Bounds on ground-state properties from bounds on energies

Example 1: HC≡C···CH₃···PH₂ with C1 1.75 Å from C5 and 2.52 Å from P (doublet), in the valence orbitals of 6-31G

The reacting complex HC≡C···CH₃···PH₂, with C1 1.75 Å from C5 and 2.52 Å from P, in a straight line. Its nuclei are fixed at these points, in Å:
C1 −0.044 0 −0.289
H2 0.694 0.772 −0.128
H3 0.252 −1.028 −0.137
H4 −1.085 0.256 −0.162
C5 −0.01 0 −2.039
C6 0.013 0 −3.232
H7 0.033 0 −4.282
P −0.092 0 2.231
H9 0.866 1 2.304
H10 0.866 −1 2.304
We keep 23 electrons in 22 localized ROHF/6-31G valence orbitals of the doublet, freeze 16 core electrons and leave out everything beyond the span of the intrinsic atomic orbitals (built on a minimal ANO-RCC basis). Filled in Hartree–Fock: 1 = σ(C1–H2), 2 = σ(C1–H3), 3 = σ(C1–H4), 4 = σ(C1–C5), 5 = σ(C5–C6), 6 = π(C5–C6), 7 = π′(C5–C6), 8 = σ(C6–H7), 9 = sp(P), 10 = σ(P–H9), 11 = σ(P–H10). Half filled: 12 = p(P). Empty: 13 = σ*(C1–H2), 14 = σ*(C1–H3), 15 = σ*(C1–H4), 16 = σ*(C1–C5), 17 = σ*(C5–C6), 18 = π*(C5–C6), 19 = π*′(C5–C6), 20 = σ*(C6–H7), 21 = σ*(P–H9), 22 = σ*(P–H10).

H is the Hamiltonian in these orbitals, defined by its integrals rounded to doubles, and E₀ is its lowest doublet energy, in this finite basis and not the continuum. Energies are in millihartree, measured from the Hartree–Fock energy, rounded to −457.55478 hartree. Hartree–Fock means the solution that our iterations reach, which need not be the lowest. Bounds are proved, rounding errors included, and other numbers are only computed. The bounds are rounded outwards, and the windows between them come from the printed numbers. A solve can stop short of its optimum, usually by under 0.1 millihartree, so two solves of the same program can differ slightly.

A lower bound L comes from a semidefinite program that writes H − L as a sum of squares, plus terms that vanish at this electron number and spin. The P, Q and G conditions supply the squares O†O in which O is a sum of terms a_p a_q (P), of terms a†_p a†_q (Q), or of terms a†_p a_q and a constant (G). The T2′ condition supplies (C + u)†(C + u) + (C + v)(C + v)†, whose three-body parts cancel. Here C is a sum of cubic terms a†_p a_q a_r, and u and v are sums of single annihilators. We take the state with S_z = S, and use the terms of T2′ that change S_z by ½. The dual program minimizes the energy over one- and two-electron density matrices that give the vanishing terms a zero mean and no allowed square a negative one. No real state need have these relaxed density matrices.

An upper bound comes from a trial state, for which we try two or more choices of orbitals and starting point, suggested by a rough solve with T2′, and keep the most promising. Apart from the bound, we compute the state's second-order perturbation correction, from a random sample of its terms if there are too many to sum. After the rough solve, each solve starts near the trial state's density matrices or from an earlier solution, so a relaxed value that hardly affects the lower bound can stay too close to the trial state's.

A selected-CI trial state of about 1 million determinants in localized orbitals gives E₀ ≤ −260.82, and second-order perturbation theory would lower its energy by 0.40. P, Q and G give E₀ ≥ −330.37, so the window between the bounds is 69.55 wide. Adding T2′ gives E₀ ≥ −263.41, a window of 2.59.

To bound the mean of an observable A, let E(λ) be the lowest doublet energy of H + λ(A − m), where m is the trial state's mean, rounded. Every lowest doublet of H has E(λ) ≤ E₀ + λ(⟨A⟩ − m), and E₀ ≤ U = −260.82. So a lower bound L on E(λ) gives ⟨A⟩ ≥ m − (U − L)/λ if λ > 0, and ⟨A⟩ ≤ m + (U − L)/|λ| if λ < 0.

If the window is W at λ = 0 and L falls by χλ²/2, the best |λ| is √(2W/χ), which bounds ⟨A⟩ to within √(2Wχ). We estimate χ as 2σ²/Δ, where σ² is the squared norm of (A − m)ψ and Δ is its mean excitation energy, both within the determinants of the trial state ψ. Each solve also gives the relaxed mean of A, and so that of H itself, which is L − λ(relaxed mean of A − m). At the best λ this equals U. So we raise |λ| if it lies below U, and lower |λ| if it lies above. For each sign we stop when it is near U, when the relaxed mean of A is nearly at the end of its range, or after four tries.

Observable 1 is the net charge of P, from intrinsic atomic orbitals (built on a minimal ANO-RCC basis), with any outer orbital counted on its own atom. Its mean is 0.034 in Hartree–Fock and m = 0.032 in the trial state. The relaxed density matrices give 0.032 with P, Q and G, and 0.033 with T2′. Here σ² = 0.82 and Δ = 810, so χ ≈ 0.0020.

With P, Q and G, W ≈ 70, so we start at |λ| = 260 and expect ±0.53.
λ | relaxed mean of A | E(λ) ≥ | ⟨A⟩ | relaxed mean of H − U
260 | −0.669 | −416.69 | ≥ m − 155.87/260 ≥ −0.568 | 26
220 | −0.546 | −391.09 | ≥ m − 130.27/220 ≥ −0.561 | −3
−260 | 0.641 | −409.00 | ≤ m + 148.18/260 ≤ 0.602 | 10
So −0.561 ≤ ⟨A⟩ ≤ 0.602.

With T2′, W ≈ 2.6, so we start at |λ| = 51 and expect ±0.10.
λ | relaxed mean of A | E(λ) ≥ | ⟨A⟩ | relaxed mean of H − U
51 | −0.079 | −266.25 | ≥ m − 5.43/51 ≥ −0.075 | 0.2
−51 | 0.143 | −266.27 | ≤ m + 5.45/51 ≤ 0.139 | 0.2
So −0.075 ≤ ⟨A⟩ ≤ 0.139.

Observable 2 is the product S·S′ of the spins in the orbitals (σ(C1–H2) ± σ*(C1–H2))/√2, which lie mostly at the bond's two ends. Its mean is −0.375 in Hartree–Fock and m = −0.438 in the trial state. The relaxed density matrices give −0.453 with P, Q and G, and −0.438 with T2′. Here σ² = 0.14 and Δ = 1800, so χ ≈ 1.6×10⁻⁴.

With P, Q and G, W ≈ 70, so we start at |λ| = 940 and expect ±0.15.
λ | relaxed mean of A | E(λ) ≥ | ⟨A⟩ | relaxed mean of H − U
940 | −0.568 | −401.27 | ≥ m − 140.45/940 ≥ −0.588 | −18
1100 | −0.583 | −423.25 | ≥ m − 162.43/1100 ≥ −0.586 | −3
−940 | −0.215 | −417.30 | ≤ m + 156.48/940 ≤ −0.271 | 53
−690 | −0.297 | −374.08 | ≤ m + 113.26/690 ≤ −0.273 | −16
−760 | −0.284 | −384.41 | ≤ m + 123.59/760 ≤ −0.275 | −7
So −0.586 ≤ ⟨A⟩ ≤ −0.275.

With T2′, W ≈ 2.6, so we start at |λ| = 180 and expect ±0.029.
λ | relaxed mean of A | E(λ) ≥ | ⟨A⟩ | relaxed mean of H − U
180 | −0.466 | −265.87 | ≥ m − 5.05/180 ≥ −0.467 | 0.0
−180 | −0.408 | −266.09 | ≤ m + 5.27/180 ≤ −0.408 | 0.1
So −0.467 ≤ ⟨A⟩ ≤ −0.408.

Observable 3 is the ionic weight, the sum of n↑n↓ over the orbitals (π(C5–C6) ± π*(C5–C6))/√2, which lie mostly at the bond's two ends. Its mean is 0.500 in Hartree–Fock and m = 0.378 in the trial state. The relaxed density matrices give 0.368 with P, Q and G, and 0.376 with T2′. Here σ² = 0.24 and Δ = 790, so χ ≈ 6.1×10⁻⁴.

With P, Q and G, W ≈ 70, so we start at |λ| = 480 and expect ±0.29.
λ | relaxed mean of A | E(λ) ≥ | ⟨A⟩ | relaxed mean of H − U
480 | 0.122 | −408.37 | ≥ m − 147.55/480 ≥ 0.070 | −25
610 | 0.089 | −444.03 | ≥ m − 183.21/610 ≥ 0.077 | −7
−480 | 0.935 | −438.75 | ≤ m + 177.93/480 ≤ 0.749 | 89
−310 | 0.637 | −378.01 | ≤ m + 117.19/310 ≤ 0.757 | −37
−380 | 0.695 | −398.07 | ≤ m + 137.25/380 ≤ 0.740 | −17
−400 | 0.718 | −404.65 | ≤ m + 143.83/400 ≤ 0.738 | −8
So 0.077 ≤ ⟨A⟩ ≤ 0.738.

With T2′, W ≈ 2.6, so we start at |λ| = 92 and expect ±0.056.
λ | relaxed mean of A | E(λ) ≥ | ⟨A⟩ | relaxed mean of H − U
92 | 0.321 | −266.16 | ≥ m − 5.34/92 ≥ 0.319 | −0.1
−92 | 0.439 | −266.06 | ≤ m + 5.24/92 ≤ 0.435 | 0.4
So 0.319 ≤ ⟨A⟩ ≤ 0.435.

Observable 4 is the probability n↑n↓ that π(C5–C6) holds two electrons. Its mean is 1.000 in Hartree–Fock and m = 0.951 in the trial state. The relaxed density matrices give 0.926 with P, Q and G, and 0.949 with T2′. Here σ² = 0.047 and Δ = 1300, so χ ≈ 7.2×10⁻⁵.

With P, Q and G, W ≈ 70, so we start at |λ| = 1400 and expect ±0.10.
λ | relaxed mean of A | E(λ) ≥ | ⟨A⟩ | relaxed mean of H − U
1400 | 0.000 | −1459.08 | ≥ m − 1198.26/1400 ≥ 0.095 | 133
780 | 0.001 | −869.90 | ≥ m − 609.08/780 ≥ 0.170 | 132
440 | 0.012 | −548.02 | ≥ m − 287.20/440 ≥ 0.298 | 126
250 | 0.317 | −383.69 | ≥ m − 122.87/250 ≥ 0.459 | 36
−1400 | 0.988 | −365.34 | ≤ m + 104.52/1400 ≤ 1.026 | −53
−3100 | 0.995 | −434.80 | ≤ m + 173.98/3100 ≤ 1.008 | −38
−4900 | 0.997 | −515.81 | ≤ m + 254.99/4900 ≤ 1.004 | −30
−6700 | 0.998 | −599.77 | ≤ m + 338.95/6700 ≤ 1.002 | −24
So 0.459 ≤ ⟨A⟩ ≤ 1.002. The upper end is no news, as A ≤ 1 in any state.

With T2′, W ≈ 2.6, so we start at |λ| = 270 and expect ±0.019.
λ | relaxed mean of A | E(λ) ≥ | ⟨A⟩ | relaxed mean of H − U
270 | 0.3382 | −295.25 | ≥ m − 34.43/270 ≥ 0.823 | 131.0
31 | 0.945 | −263.54 | ≥ m − 2.72/31 ≥ 0.863 | −2.5
89 | 0.935 | −264.14 | ≥ m − 3.32/89 ≥ 0.913 | −1.9
120 | 0.925 | −264.75 | ≥ m − 3.93/120 ≥ 0.918 | −0.8
−270 | 0.9670 | −265.57 | ≤ m + 4.75/270 ≤ 0.969 | −0.4
So 0.918 ≤ ⟨A⟩ ≤ 0.969.

Observable 5 is the dipole moment along z, in atomic units, with the nuclei and any core included. Its mean is 0.334 in Hartree–Fock and m = 0.186 in the trial state. The relaxed density matrices give 0.153 with P, Q and G, and 0.188 with T2′. Here σ² = 12 and Δ = 590, so χ ≈ 0.041.

With P, Q and G, W ≈ 70, so we start at |λ| = 58 and expect ±2.4.
λ | relaxed mean of A | E(λ) ≥ | ⟨A⟩ | relaxed mean of H − U
58 | −8.700 | −559.06 | ≥ m − 298.24/58 ≥ −4.957 | 217
27 | −2.812 | −365.55 | ≥ m − 104.73/27 ≥ −3.693 | −24
32 | −3.777 | −382.84 | ≥ m − 122.02/32 ≥ −3.628 | 5
−58 | 5.374 | −457.45 | ≤ m + 196.63/58 ≤ 3.577 | 104
−35 | 2.694 | −371.63 | ≤ m + 110.81/35 ≤ 3.352 | −23
−41 | 3.246 | −388.31 | ≤ m + 127.49/41 ≤ 3.296 | −2
So −3.628 ≤ ⟨A⟩ ≤ 3.296.

With T2′, W ≈ 2.6, so we start at |λ| = 11 and expect ±0.46.
λ | relaxed mean of A | E(λ) ≥ | ⟨A⟩ | relaxed mean of H − U
11 | −0.424 | −266.74 | ≥ m − 5.92/11 ≥ −0.353 | 0.8
9.5 | −0.350 | −265.88 | ≥ m − 5.06/9.5 ≥ −0.347 | 0.0
−11 | 0.784 | −266.69 | ≤ m + 5.87/11 ≤ 0.720 | 0.7
−9.6 | 0.713 | −265.90 | ≤ m + 5.08/9.6 ≤ 0.716 | 0.0
So −0.347 ≤ ⟨A⟩ ≤ 0.716.

Observable 6 is the bond order, half the occupation of σ(C1–C5) minus half that of σ*(C1–C5). Its mean is 1.000 in Hartree–Fock and m = 0.953 in the trial state. The relaxed density matrices give 0.935 with P, Q and G, and 0.951 with T2′. Here σ² = 0.069 and Δ = 1300, so χ ≈ 1.1×10⁻⁴.

With P, Q and G, W ≈ 70, so we start at |λ| = 1100 and expect ±0.12.
λ | relaxed mean of A | E(λ) ≥ | ⟨A⟩ | relaxed mean of H − U
1100 | −0.849 | −1288.41 | ≥ m − 1027.59/1100 ≥ 0.018 | 955
250 | 0.851 | −342.81 | ≥ m − 81.99/250 ≥ 0.625 | −56
440 | 0.519 | −385.31 | ≥ m − 124.49/440 ≥ 0.670 | 66
370 | 0.706 | −362.14 | ≥ m − 101.32/370 ≥ 0.679 | −10
−1100 | 0.983 | −347.49 | ≤ m + 86.67/1100 ≤ 1.032 | −54
−2500 | 0.992 | −397.56 | ≤ m + 136.74/2500 ≤ 1.008 | −39
−3900 | 0.996 | −455.36 | ≤ m + 194.54/3900 ≤ 1.003 | −27
−5200 | 0.997 | −511.75 | ≤ m + 250.93/5200 ≤ 1.002 | −22
So 0.679 ≤ ⟨A⟩ ≤ 1.002. The upper end is no news, as A ≤ 1 in any state.

With T2′, W ≈ 2.6, so we start at |λ| = 220 and expect ±0.024.
λ | relaxed mean of A | E(λ) ≥ | ⟨A⟩ | relaxed mean of H − U
220 | 0.895 | −268.73 | ≥ m − 7.91/220 ≥ 0.917 | 4.8
120 | 0.929 | −264.83 | ≥ m − 4.01/120 ≥ 0.919 | −1.1
150 | 0.921 | −265.65 | ≥ m − 4.83/150 ≥ 0.920 | 0.0
−220 | 0.970 | −265.33 | ≤ m + 4.51/220 ≤ 0.974 | −0.8
−270 | 0.9724 | −266.24 | ≤ m + 5.42/270 ≤ 0.974 | −0.2
So 0.920 ≤ ⟨A⟩ ≤ 0.974.

Example 2: the phosphino radical with its H2–P–H3 angle at 115°, in 6-31G*

The definitions and methods carry over from above, with every symbol now referring to this example.

The phosphino radical (H₂P, SMILES [PH2]), with its H2–P–H3 angle set to 115°. Its nuclei are fixed at these points, in Å:
P 0 0 0.088
H2 0 −1.174 −0.66
H3 0 1.174 −0.66
We keep 7 electrons in 17 localized ROHF/6-31G* orbitals of the doublet, and freeze 10 core electrons. Filled in Hartree–Fock: 1 = sp(P), 2 = σ(P–H2), 3 = σ(P–H3). Half filled: 4 = px(P). Empty: 5 = σ*(P–H2), 6 = σ*(P–H3). Outer (empty, and beyond the valence shells): 7–15 = s, px, py, pz, dxy, dyz, dz², dxz, dx²−y² on P; 16 = s on H2; 17 = s on H3.

Energies are in millihartree, measured from the Hartree–Fock energy, rounded to −341.83045 hartree.

A selected-CI trial state of about 200,000 determinants in natural orbitals gives E₀ ≤ −115.06, and second-order perturbation theory would lower its energy by less than 0.01. P, Q and G give E₀ ≥ −140.81, so the window between the bounds is 25.75 wide. Adding T2′ gives E₀ ≥ −115.68, a window of 0.62.

Every lowest doublet of H has E(λ) ≤ E₀ + λ(⟨A⟩ − m), and E₀ ≤ U = −115.06.

Observable 1 is the product S·S′ of the spins in the orbitals (σ(P–H2) ± σ*(P–H2))/√2, which lie mostly at the bond's two ends. Its mean is −0.375 in Hartree–Fock and m = −0.431 in the trial state. The relaxed density matrices give −0.444 with P, Q and G, and −0.431 with T2′. Here σ² = 0.13 and Δ = 1400, so χ ≈ 1.9×10⁻⁴.

With P, Q and G, W ≈ 26, so we start at |λ| = 520 and expect ±0.099.
λ | relaxed mean of A | E(λ) ≥ | ⟨A⟩ | relaxed mean of H − U
520 | −0.545 | −175.95 | ≥ m − 60.89/520 ≥ −0.549 | −2
−520 | −0.214 | −183.94 | ≤ m + 68.88/520 ≤ −0.298 | 44
−300 | −0.337 | −152.81 | ≤ m + 37.75/300 ≤ −0.305 | −10
−360 | −0.317 | −159.08 | ≤ m + 44.02/360 ≤ −0.308 | −3
So −0.549 ≤ ⟨A⟩ ≤ −0.308.

With T2′, W ≈ 0.62, so we start at |λ| = 81 and expect ±0.015.
λ | relaxed mean of A | E(λ) ≥ | ⟨A⟩ | relaxed mean of H − U
81 | −0.4490 | −116.42 | ≥ m − 1.36/81 ≥ −0.448 | 0.10
−81 | −0.4126 | −116.42 | ≤ m + 1.36/81 ≤ −0.414 | 0.13
So −0.448 ≤ ⟨A⟩ ≤ −0.414.

Observable 2 is the number of electrons in the orbitals that Hartree–Fock leaves empty. Its mean is 0.000 in Hartree–Fock and m = 0.136 in the trial state. The relaxed density matrices give 0.177 with P, Q and G, and 0.139 with T2′. Here σ² = 0.25 and Δ = 1600, so χ ≈ 3.1×10⁻⁴.

With P, Q and G, W ≈ 26, so we start at |λ| = 410 and expect ±0.13.
λ | relaxed mean of A | E(λ) ≥ | ⟨A⟩ | relaxed mean of H − U
410 | 0.072 | −150.75 | ≥ m − 35.69/410 ≥ 0.048 | −9
530 | 0.060 | −159.16 | ≥ m − 44.10/530 ≥ 0.052 | −4
−410 | 3.075 | −530.49 | ≤ m + 415.43/410 ≤ 1.150 | 790
−62 | 0.218 | −144.54 | ≤ m + 29.48/62 ≤ 0.612 | −24
−150 | 0.328 | −155.84 | ≤ m + 40.78/150 ≤ 0.408 | −12
−180 | 0.404 | −162.59 | ≤ m + 47.53/180 ≤ 0.401 | 1
So 0.052 ≤ ⟨A⟩ ≤ 0.401.

With T2′, W ≈ 0.62, so we start at |λ| = 63 and expect ±0.020.
λ | relaxed mean of A | E(λ) ≥ | ⟨A⟩ | relaxed mean of H − U
63 | 0.1171 | −116.23 | ≥ m − 1.17/63 ≥ 0.117 | 0.02
−63 | 0.1696 | −116.77 | ≤ m + 1.71/63 ≤ 0.164 | 0.41
−48 | 0.161 | −116.33 | ≤ m + 1.27/48 ≤ 0.163 | −0.07
So 0.117 ≤ ⟨A⟩ ≤ 0.163.

Observable 3 is the number of electrons in the outer orbitals. Its mean is 0.000 in Hartree–Fock and m = 0.068 in the trial state. The relaxed density matrices give 0.090 with P, Q and G, and 0.070 with T2′. Here σ² = 0.11 and Δ = 1900, so χ ≈ 1.2×10⁻⁴.

With P, Q and G, W ≈ 26, so we start at |λ| = 660 and expect ±0.079.
λ | relaxed mean of A | E(λ) ≥ | ⟨A⟩ | relaxed mean of H − U
660 | 0.035 | −148.95 | ≥ m − 33.89/660 ≥ 0.016 | −12
940 | 0.026 | −159.49 | ≥ m − 44.43/940 ≥ 0.020 | −5
1100 | 0.023 | −166.43 | ≥ m − 51.37/1100 ≥ 0.021 | −2
−660 | 3.337 | −719.12 | ≤ m + 604.06/660 ≤ 0.984 | 1553
−69 | 0.105 | −142.83 | ≤ m + 27.77/69 ≤ 0.471 | −25
−210 | 0.150 | −150.87 | ≤ m + 35.81/210 ≤ 0.239 | −19
−280 | 0.190 | −157.97 | ≤ m + 42.91/280 ≤ 0.222 | −9
So 0.021 ≤ ⟨A⟩ ≤ 0.222.

With T2′, W ≈ 0.62, so we start at |λ| = 100 and expect ±0.012.
λ | relaxed mean of A | E(λ) ≥ | ⟨A⟩ | relaxed mean of H − U
100 | 0.0581 | −116.12 | ≥ m − 1.06/100 ≥ 0.057 | −0.07
−100 | 0.0859 | −116.62 | ≤ m + 1.56/100 ≤ 0.084 | 0.23
−84 | 0.0829 | −116.35 | ≤ m + 1.29/84 ≤ 0.084 | −0.04
So 0.057 ≤ ⟨A⟩ ≤ 0.084.

Observable 4 is the occupation of outer pz(P). Its mean is 0.000 in Hartree–Fock and m = 0.008 in the trial state. The relaxed density matrices give 0.010 with P, Q and G, and 0.008 with T2′. Here σ² = 0.010 and Δ = 1400, so χ ≈ 1.4×10⁻⁵.

With P, Q and G, W ≈ 26, so we start at |λ| = 1900 and expect ±0.027.
λ | relaxed mean of A | E(λ) ≥ | ⟨A⟩ | relaxed mean of H − U
1900 | 0.001 | −149.57 | ≥ m − 34.51/1900 ≥ −0.011 | −21
−1900 | 1.987 | −2800.75 | ≤ m + 2685.69/1900 ≤ 1.422 | 1074
−240 | 0.021 | −142.26 | ≤ m + 27.20/240 ≤ 0.122 | −24
−580 | 1.415 | −244.94 | ≤ m + 129.88/580 ≤ 0.232 | 686
−360 | 0.042 | −144.80 | ≤ m + 29.74/360 ≤ 0.091 | −18
So −0.011 ≤ ⟨A⟩ ≤ 0.091. The lower end is no news, as A ≥ 0 in any state.

With T2′, W ≈ 0.62, so we start at |λ| = 300 and expect ±0.0042.
λ | relaxed mean of A | E(λ) ≥ | ⟨A⟩ | relaxed mean of H − U
300 | 0.0052 | −116.12 | ≥ m − 1.06/300 ≥ 0.004 | −0.22
370 | 0.0047 | −116.33 | ≥ m − 1.27/370 ≥ 0.004 | −0.05
−300 | 0.0202 | −117.06 | ≤ m + 2.00/300 ≤ 0.015 | 1.66
−150 | 0.0118 | −115.97 | ≤ m + 0.91/150 ≤ 0.015 | −0.34
−190 | 0.0132 | −116.15 | ≤ m + 1.09/190 ≤ 0.014 | −0.10
So 0.004 ≤ ⟨A⟩ ≤ 0.014.

Observable 5 is the bond order, half the occupation of σ(P–H2) minus half that of σ*(P–H2). Its mean is 1.000 in Hartree–Fock and m = 0.964 in the trial state. The relaxed density matrices give 0.954 with P, Q and G, and 0.963 with T2′. Here σ² = 0.047 and Δ = 1400, so χ ≈ 6.7×10⁻⁵.

With P, Q and G, W ≈ 26, so we start at |λ| = 880 and expect ±0.059.
λ | relaxed mean of A | E(λ) ≥ | ⟨A⟩ | relaxed mean of H − U
880 | −0.735 | −794.14 | ≥ m − 679.08/880 ≥ 0.192 | 816
130 | 0.933 | −143.34 | ≥ m − 28.28/130 ≥ 0.746 | −24
310 | 0.821 | −156.12 | ≥ m − 41.06/310 ≥ 0.831 | 3
−880 | 0.985 | −150.49 | ≤ m + 35.43/880 ≤ 1.005 | −17
−1600 | 0.991 | −167.96 | ≤ m + 52.90/1600 ≤ 0.998 | −10
−2100 | 0.993 | −181.87 | ≤ m + 66.81/2100 ≤ 0.996 | −6
−2500 | 0.994 | −193.62 | ≤ m + 78.56/2500 ≤ 0.996 | −4
So 0.831 ≤ ⟨A⟩ ≤ 0.996.

With T2′, W ≈ 0.62, so we start at |λ| = 140 and expect ±0.0091.
λ | relaxed mean of A | E(λ) ≥ | ⟨A⟩ | relaxed mean of H − U
140 | 0.9436 | −117.00 | ≥ m − 1.94/140 ≥ 0.950 | 0.92
85 | 0.9532 | −116.16 | ≥ m − 1.10/85 ≥ 0.951 | −0.18
97 | 0.9515 | −116.30 | ≥ m − 1.24/97 ≥ 0.951 | −0.03
−140 | 0.9723 | −116.26 | ≤ m + 1.20/140 ≤ 0.973 | −0.04
So 0.951 ≤ ⟨A⟩ ≤ 0.973.

Observable 6 is the net charge of P, from intrinsic atomic orbitals (built on a minimal ANO-RCC basis), with any outer orbital counted on its own atom. Its mean is 0.047 in Hartree–Fock and m = 0.017 in the trial state. The relaxed density matrices give 0.001 with P, Q and G, and 0.016 with T2′. Here σ² = 0.81 and Δ = 770, so χ ≈ 0.0021.

With P, Q and G, W ≈ 26, so we start at |λ| = 160 and expect ±0.33.
λ | relaxed mean of A | E(λ) ≥ | ⟨A⟩ | relaxed mean of H − U
160 | −0.398 | −175.63 | ≥ m − 60.57/160 ≥ −0.362 | 6
−160 | 0.418 | −171.54 | ≤ m + 56.48/160 ≤ 0.370 | 8
−140 | 0.367 | −164.04 | ≤ m + 48.98/140 ≤ 0.367 | 0
So −0.362 ≤ ⟨A⟩ ≤ 0.367.

With T2′, W ≈ 0.62, so we start at |λ| = 24 and expect ±0.051.
λ | relaxed mean of A | E(λ) ≥ | ⟨A⟩ | relaxed mean of H − U
24 | −0.047 | −116.46 | ≥ m − 1.40/24 ≥ −0.042 | 0.14
−24 | 0.079 | −116.42 | ≤ m + 1.36/24 ≤ 0.074 | 0.13
So −0.042 ≤ ⟨A⟩ ≤ 0.074.

Example 3: PH at 1.60 Å (triplet), in cc-pVDZ

The definitions and methods carry over from above, with every symbol now referring to this example.

PH, with its nuclei 1.60 Å apart along z. Its nuclei are fixed at these points, in Å:
P 0 0 −0.1
H 0 0 1.5
We keep 6 electrons in 18 localized ROHF/cc-pVDZ orbitals of the triplet, and freeze 10 core electrons. Filled in Hartree–Fock: 1 = s(P), 2 = σ(P–H). Half filled: 3 = px(P), 4 = py(P). Empty: 5 = σ*(P–H). Outer (empty, and beyond the valence shells): 6–14 = s, px, py, pz, dxy, dyz, dz², dxz, dx²−y² on P; 15–18 = s, px, py, pz on H.

H is the Hamiltonian in these orbitals, defined by its integrals rounded to doubles, and E₀ is its lowest triplet energy, in this finite basis and not the continuum. Energies are in millihartree, measured from the Hartree–Fock energy, rounded to −341.27048 hartree.

A selected-CI trial state of about 33,000 determinants in natural orbitals gives E₀ ≤ −116.33, and second-order perturbation theory would lower its energy by 0.02. P, Q and G give E₀ ≥ −132.09, so the window between the bounds is 15.76 wide. Adding T2′ gives E₀ ≥ −116.84, a window of 0.51.

To bound the mean of an observable A, let E(λ) be the lowest triplet energy of H + λ(A − m), where m is the trial state's mean, rounded. Every lowest triplet of H has E(λ) ≤ E₀ + λ(⟨A⟩ − m), and E₀ ≤ U = −116.33.

Observable 1 is the probability n↑n↓ that σ(P–H) holds two electrons. Its mean is 1.000 in Hartree–Fock and m = 0.957 in the trial state. The relaxed density matrices give 0.948 with P, Q and G, and 0.956 with T2′. Here σ² = 0.041 and Δ = 1300, so χ ≈ 6.3×10⁻⁵.

With P, Q and G, W ≈ 16, so we start at |λ| = 710 and expect ±0.045.
λ | relaxed mean of A | E(λ) ≥ | ⟨A⟩ | relaxed mean of H − U
710 | 0.019 | −607.23 | ≥ m − 490.90/710 ≥ 0.265 | 175
180 | 0.647 | −144.34 | ≥ m − 28.01/180 ≥ 0.801 | 28
100 | 0.910 | −134.49 | ≥ m − 18.16/100 ≥ 0.775 | −13
150 | 0.832 | −138.30 | ≥ m − 21.97/150 ≥ 0.810 | −3
−710 | 0.984 | −143.80 | ≤ m + 27.47/710 ≤ 0.996 | −8
−1100 | 0.988 | −155.19 | ≤ m + 38.86/1100 ≤ 0.993 | −5
−1300 | 0.989 | −161.55 | ≤ m + 45.22/1300 ≤ 0.992 | −4
−1500 | 0.991 | −168.15 | ≤ m + 51.82/1500 ≤ 0.992 | −1
So 0.810 ≤ ⟨A⟩ ≤ 0.992.

With T2′, W ≈ 0.51, so we start at |λ| = 130 and expect ±0.0080.
λ | relaxed mean of A | E(λ) ≥ | ⟨A⟩ | relaxed mean of H − U
130 | 0.9332 | −118.15 | ≥ m − 1.82/130 ≥ 0.943 | 1.27
65 | 0.9480 | −117.14 | ≥ m − 0.81/65 ≥ 0.944 | −0.22
81 | 0.9453 | −117.31 | ≥ m − 0.98/81 ≥ 0.944 | −0.03
−130 | 0.9663 | −117.47 | ≤ m + 1.14/130 ≤ 0.966 | 0.07
So 0.944 ≤ ⟨A⟩ ≤ 0.966.

Observable 2 is the bond order, half the occupation of σ(P–H) minus half that of σ*(P–H). Its mean is 1.000 in Hartree–Fock and m = 0.941 in the trial state. The relaxed density matrices give 0.929 with P, Q and G, and 0.940 with T2′. Here σ² = 0.084 and Δ = 1100, so χ ≈ 1.5×10⁻⁴.

With P, Q and G, W ≈ 16, so we start at |λ| = 460 and expect ±0.069.
λ | relaxed mean of A | E(λ) ≥ | ⟨A⟩ | relaxed mean of H − U
460 | −0.303 | −308.81 | ≥ m − 192.48/460 ≥ 0.522 | 380
79 | 0.903 | −133.95 | ≥ m − 17.62/79 ≥ 0.717 | −15
170 | 0.834 | −140.06 | ≥ m − 23.73/170 ≥ 0.801 | −6
210 | 0.776 | −145.40 | ≥ m − 29.07/210 ≥ 0.802 | 6
−460 | 0.973 | −139.91 | ≤ m + 23.58/460 ≤ 0.993 | −9
−730 | 0.980 | −149.58 | ≤ m + 33.25/730 ≤ 0.987 | −5
−900 | 0.983 | −156.48 | ≤ m + 40.15/900 ≤ 0.986 | −2
So 0.802 ≤ ⟨A⟩ ≤ 0.986.

With T2′, W ≈ 0.51, so we start at |λ| = 82 and expect ±0.012.
λ | relaxed mean of A | E(λ) ≥ | ⟨A⟩ | relaxed mean of H − U
82 | 0.9166 | −117.78 | ≥ m − 1.45/82 ≥ 0.923 | 0.55
55 | 0.9260 | −117.26 | ≥ m − 0.93/55 ≥ 0.924 | −0.10
−82 | 0.9531 | −117.34 | ≤ m + 1.01/82 ≤ 0.954 | −0.02
So 0.924 ≤ ⟨A⟩ ≤ 0.954.

Observable 3 is the ionic weight, the sum of n↑n↓ over the orbitals (σ(P–H) ± σ*(P–H))/√2, which lie mostly at the bond's two ends. Its mean is 0.500 in Hartree–Fock and m = 0.379 in the trial state. The relaxed density matrices give 0.362 with P, Q and G, and 0.378 with T2′. Here σ² = 0.24 and Δ = 1100, so χ ≈ 4.4×10⁻⁴.

With P, Q and G, W ≈ 16, so we start at |λ| = 270 and expect ±0.12.
λ | relaxed mean of A | E(λ) ≥ | ⟨A⟩ | relaxed mean of H − U
270 | 0.234 | −154.88 | ≥ m − 38.55/270 ≥ 0.236 | 1
−270 | 0.558 | −153.44 | ≤ m + 37.11/270 ≤ 0.517 | 11
−200 | 0.511 | −142.50 | ≤ m + 26.17/200 ≤ 0.510 | 0
So 0.236 ≤ ⟨A⟩ ≤ 0.510.

With T2′, W ≈ 0.51, so we start at |λ| = 48 and expect ±0.021.
λ | relaxed mean of A | E(λ) ≥ | ⟨A⟩ | relaxed mean of H − U
48 | 0.353 | −117.49 | ≥ m − 1.16/48 ≥ 0.354 | 0.09
−48 | 0.403 | −117.40 | ≤ m + 1.07/48 ≤ 0.402 | 0.08
So 0.354 ≤ ⟨A⟩ ≤ 0.402.

Observable 4 is the product S·S′ of the spins in the orbitals (σ(P–H) ± σ*(P–H))/√2, which lie mostly at the bond's two ends. Its mean is −0.375 in Hartree–Fock and m = −0.449 in the trial state. The relaxed density matrices give −0.457 with P, Q and G, and −0.448 with T2′. Here σ² = 0.14 and Δ = 1100, so χ ≈ 2.5×10⁻⁴.

With P, Q and G, W ≈ 16, so we start at |λ| = 360 and expect ±0.089.
λ | relaxed mean of A | E(λ) ≥ | ⟨A⟩ | relaxed mean of H − U
360 | −0.551 | −153.42 | ≥ m − 37.09/360 ≥ −0.553 | 0
−360 | −0.236 | −162.23 | ≤ m + 45.90/360 ≤ −0.321 | 31
−200 | −0.359 | −139.52 | ≤ m + 23.19/200 ≤ −0.333 | −5
−240 | −0.336 | −143.59 | ≤ m + 27.26/240 ≤ −0.335 | 0
So −0.553 ≤ ⟨A⟩ ≤ −0.335.

With T2′, W ≈ 0.51, so we start at |λ| = 64 and expect ±0.016.
λ | relaxed mean of A | E(λ) ≥ | ⟨A⟩ | relaxed mean of H − U
64 | −0.4667 | −117.40 | ≥ m − 1.07/64 ≥ −0.466 | 0.06
−64 | −0.4290 | −117.50 | ≤ m + 1.17/64 ≤ −0.430 | 0.11
So −0.466 ≤ ⟨A⟩ ≤ −0.430.

Observable 5 is the net charge of P, from intrinsic atomic orbitals (built on a minimal ANO-RCC basis), with any outer orbital counted on its own atom. Its mean is 0.025 in Hartree–Fock and m = 0.021 in the trial state. The relaxed density matrices give 0.014 with P, Q and G, and 0.020 with T2′. Here σ² = 0.38 and Δ = 610, so χ ≈ 0.0012.

With P, Q and G, W ≈ 16, so we start at |λ| = 160 and expect ±0.20.
λ | relaxed mean of A | E(λ) ≥ | ⟨A⟩ | relaxed mean of H − U
160 | −0.213 | −151.63 | ≥ m − 35.30/160 ≥ −0.200 | 2
−160 | 0.262 | −150.51 | ≤ m + 34.18/160 ≤ 0.235 | 4
−140 | 0.230 | −146.02 | ≤ m + 29.69/140 ≤ 0.234 | 0
So −0.200 ≤ ⟨A⟩ ≤ 0.234.

With T2′, W ≈ 0.51, so we start at |λ| = 29 and expect ±0.035.
λ | relaxed mean of A | E(λ) ≥ | ⟨A⟩ | relaxed mean of H − U
29 | −0.023 | −117.49 | ≥ m − 1.16/29 ≥ −0.019 | 0.12
−29 | 0.065 | −117.47 | ≤ m + 1.14/29 ≤ 0.061 | 0.14
−26 | 0.060 | −117.34 | ≤ m + 1.01/26 ≤ 0.060 | 0.00
So −0.019 ≤ ⟨A⟩ ≤ 0.060.